Building the Kantorovich potential of four electrons on 6 sites of a triangular lattice

A finite lattice model has four electrons, at most two per site. Along two unit vectors at 60°, the sites are A (3,0), B (2,1), C (1,2), D (2,2), E (0,3), F (1,3):

     A
    B
   C D
  E F

The screened pair energy 200 exp(−r/5)/r is rounded to w = 164, 82, 67, 45, 37 at squared distances r² = 1, 3, 4, 7, 9. A pair on one site has w = 250. The mean occupations are ρ = A 1.9, B 0.9, C 0.4, D 0.4, E 0.2, F 0.2. A plan is a mixture of configurations (lists of occupied sites) with these means, and V is the least mean repulsion of any plan. No quantum state with these occupations has less.

The pair energies are
    A   B   C   D   E   F
A 250 164  67  82  37  45
B     250 164 164  67  82
C         250 164 164 164
D             250  82 164
E                 250 164
F                     250

Given any potential u on the sites, call a configuration's repulsion minus its sum of u its net energy. If c is the lowest of the 90 net energies, averaging gives V ≥ c + Σ u_i ρ_i. Start from the Hartree potential Σ_j w_ij ρ_j, rounded: u = A 699, B 698, C 506, D 518, E 312, F 373. The lowest is AABC, with c = 876 − 699 − 699 − 698 − 506 = −1726, so V ≥ −1726 + 2502.9 = 776.9.

If every lowest configuration has at most k electrons in a set S, but ρ(S) > k, raising u on S by δ gains δ(ρ(S) − k), until a fuller configuration ties. Each step scans many sets for an S with a large gain. It lists the configurations that are lowest, then one that ties with them soonest and its present net energy.
1. S = DE has ρ = 0.6 but gets none from AABC. AACD has 1 there, at 712 − 699 − 699 − 506 − 518 = −1710, so δ = 16. Now u = (699, 698, 506, 534, 328, 373), c = −1726, V ≥ 786.5.
2. S = BCDEF has ρ = 2.1 but gets 2 from AABC, AACD. ABBF has 3 there, at 787 − 699 − 698 − 698 − 373 = −1681, so δ = 45. Now u = (699, 743, 551, 579, 373, 418), c = −1816, V ≥ 791.
3. S = AE has ρ = 2.1 but gets at most 2 from AABC, AACD, ABBF. AABE has 3 there, at 719 − 699 − 699 − 743 − 373 = −1795, so δ = 21. Now u = (720, 743, 551, 579, 394, 418), c = −1858, V ≥ 793.1.
4. S = F has ρ = 0.2 but gets none from AABC, AABE, AACD. AABF has 1 there, at 750 − 720 − 720 − 743 − 418 = −1851, so δ = 7. Now u = (720, 743, 551, 579, 394, 425), c = −1858, V ≥ 794.5.
5. S = BCDEF has ρ = 2.1 but gets 2 from AABC, AABE, AABF, AACD. ABBE has 3 there, at 749 − 720 − 743 − 743 − 394 = −1851, so δ = 7. Now u = (720, 750, 558, 586, 401, 432), c = −1872, V ≥ 795.2.
6. S = ABD has ρ = 3.2 but gets 3 from AABC, AABE, AABF, AACD, ABBE. AABD has 4 there, at 906 − 720 − 720 − 750 − 586 = −1870, so δ = 2. Now u = (722, 752, 558, 588, 401, 432), c = −1878, V ≥ 795.6.

The lowest configurations can now be mixed into ρ, and such a plan attains the bound:
probability | configuration | repulsion | sum of u
0.2 | AABC | 250 + 164 + 67 + 164 + 67 + 164 = 876 | 2754
0.2 | AABD | 250 + 164 + 82 + 164 + 82 + 164 = 906 | 2784
0.2 | AABF | 250 + 164 + 45 + 164 + 45 + 82 = 750 | 2628
0.2 | AACD | 250 + 67 + 82 + 67 + 82 + 164 = 712 | 2590
0.1 | AABE | 250 + 164 + 37 + 164 + 37 + 67 = 719 | 2597
0.1 | ABBE | 164 + 164 + 37 + 250 + 67 + 67 = 749 | 2627
Hence V = 0.2·876 + 0.2·906 + 0.2·750 + 0.2·712 + 0.1·719 + 0.1·749 = 795.6, which is 455.36 below the mean field, ½Σ_ij w_ij ρ_i ρ_j = 1250.96. Relative to that 455.36, the gap was 4.1% initially, 2.0% after step 1, 0.55% after step 3 and 0.088% after step 5.

Since c doesn't depend on ρ, the same u is a tangent bound for every other density:
charge moved | tangent bound | exact | an optimal plan
0.1 from F to B | 795.6 + 0.1·320 = 827.6 | 827.6 | 0.3 AABC + 0.3 AABD + 0.1 AABE + 0.1 AABF + 0.1 AACD + 0.1 ABBE
0.3 from A to E | 795.6 − 0.3·321 = 699.3 | 708.6 | 0.3 AACD + 0.3 ABBE + 0.1 AABE + 0.1 AABF + 0.1 AACF + 0.1 ABDE
0.3 from D to F | 795.6 − 0.3·156 = 748.8 | 757 | 0.4 AABF + 0.2 AABC + 0.1 AABE + 0.1 AACD + 0.1 AACF + 0.1 ABBE
0.6 from B to F | 795.6 − 0.6·320 = 603.6 | 655.4 | 0.4 AACF + 0.2 AABF + 0.2 AADF + 0.1 AADE + 0.1 ABDE